Rotational levels of ²³Na¹¹⁵In up to J = 80

For the ¹Σ⁺ state of ²³Na¹¹⁵In, let ρ = r/(3.248 Å) > 0 be the scaled bond length and z = 1 − 1/ρ. At rotational quantum number J, in cm⁻¹,

H_J = 0.08341(−d²/dρ² + J(J + 1)/ρ²) + V, V = 62600z² − 35000z³ − 107000z⁴ − 50000z⁵ + 1600000z⁶.

The constant B = 0.08341 belongs to the reduced mass 19.157 u. V was fitted to CCSD(T)/def2-TZVPP energies from 2.84 to 3.83 Å (rms error 0.5 cm⁻¹ about its unrounded minimum) and made to keep a single well outside that range; the rounded numbers define H_J.

Bound the lowest eigenvalue E(J) for J ≤ 80, and the rotational constant B₀ = 0.08341⟨1/ρ²⟩ of the J = 0 state. All claims are about this model, not about experiment.

Bounds, including the coefficients of linear ones, the range of B₀'s percentage change and any figure marked "at least", are rounded outwards (lower ones down, upper ones up). Gaps and percentages come from the printed numbers.

By Sturm's theorem V ≥ 52620z² for all z < 1. The right side is Kratzer's potential, 52620/ρ² − 105240/ρ + 52620. Its 1/ρ² term joins the centrifugal one, leaving a Coulomb problem at any J. With g = 52620/0.08341 = 630859.609 and n = ½ + √(g + (J + ½)²),

E(J) ≥ 52620·(1 − g/n²).

At J = 0, n = 794.766869 and E ≥ 66.2; at J = 80, n = 798.835681 and E ≥ 600.2. The curve 52700(z − 0.0002)² − 1, also under V and with its own g = 631818.727, gives a lower bound β on the next level when n is raised by 1.

Trial functions ρ^p exp(−bρ) have rational moments. For J = 0 take p = 864.4 and b = 863, so that (1728.8 − k)⟨zᵏ⁺¹⟩ = (2.8 − 2k)⟨zᵏ⟩ + k⟨zᵏ⁻¹⟩ and ⟨z⟩ = 0.00162, ⟨z²⟩ = 0.000579521, ⟨z³⟩ = 1.47×10⁻⁶, ⟨z⁴⟩ = 1.005×10⁻⁶, ⟨z⁵⟩ = 3.87×10⁻¹⁰ and ⟨z⁶⟩ = 2.91×10⁻⁹. The kinetic energy is 0.08341·863²/1727.8 = 35.9539 and ⟨V⟩ = 36.2780 − 0.0516 − 0.1075 − 2×10⁻⁵ + 0.0047. The sum ε, rounded up below, is an upper bound, and with the variance σ² Temple's lower bound is ε − σ²/(β − ε).

J | Kratzer's bound | p | b | ε | σ² | β | Temple's bound
0 | 66.2 | 864.4 | 863 | 72.078 | 1.43 | 197.2 | 72.066
20 | 101.1 | 863.9 | 862 | 106.996 | 1.45 | 232 | 106.983
40 | 202.3 | 863.3 | 860 | 208.201 | 1.49 | 332.8 | 208.188
60 | 369.1 | 862.6 | 857 | 375.042 | 1.57 | 498.9 | 375.029
80 | 600.2 | 861.9 | 853 | 606.448 | 1.63 | 729 | 606.434

At J = 80 the gap between the bounds, relative to the rotational energy 534.4, is 1.2% with Kratzer's curve (200 ms) and 0.0026% with Temple's (60 ms, given β). Mixing in the powers ρ^(p−2) to ρ^(p+2) gives [606.443433, 606.443435], or 3.7×10⁻⁷% (4 ms, given β, p and b), and with ρ^(p−4) to ρ^(p+4) the gap is 1.9×10⁻⁷% (8 ms). Those nine functions give 72.074112 ≤ E(0) ≤ 72.074113, 106.991830 ≤ E(20) ≤ 106.991831, 208.196678 ≤ E(40) ≤ 208.196679, 375.038041 ≤ E(60) ≤ 375.038042 and 606.443433 ≤ E(80) ≤ 606.443434.

H_J is linear in λ = J(J + 1), so E is a minimum of linear functions and concave in λ. It lies above the chord from λ = 0 to 6480, and below the line given by the J = 0 trial function, whose ⟨1/ρ²⟩ is 1726²/(1728.8·1727.8). For all 81 values of J at once,

72.074 + 0.0824644λ ≤ E(J) ≤ 72.078 + 0.0831882λ.

At J = 40 (λ = 1640) this reads 207.315616 ≤ E ≤ 208.506648. The chord loses 0.88 there, against 5.9 for Kratzer's curve.

B₀ is the slope at λ = 0, so it lies between the slopes of the chords on either side. The operator is just as well defined for the unphysical λ = ±¼. Thirteen functions give E ≥ 72.0533164075 at λ = −¼, E ≤ 72.0741124739 at 0 and E ≥ 72.0949085263 at ¼, so 0.083184209 ≤ B₀ ≤ 0.083184266. Zero-point motion thus changes the rotational constant of ²³Na¹¹⁵In by −0.2708% to −0.2706%. Dunham's first-order estimate, with ω = 2√(0.08341·62600) and a₁ = −35000/62600 − 2, is B + 3B²(1 + a₁)/ω = 0.083184832, too high by at least 5.6×10⁻⁷.

Concavity also makes the rigid rotor E(0) + B₀λ an upper bound. Its certified excess, beside the usual centrifugal estimate (0.08341²/62600)λ², is:

J | excess | estimate
20 | [0.019648, 0.019675] | 0.0196047
40 | [0.299535, 0.299632] | 0.298916
60 | [1.49027, 1.49049] | 1.48876
80 | [4.66435, 4.66473] | 4.66672

At J = 80 the estimate is too high by at least 0.0019.

Gaps and ratios use the printed bounds unless stated. Intermediate decimals and uncertified values are each rounded from full precision.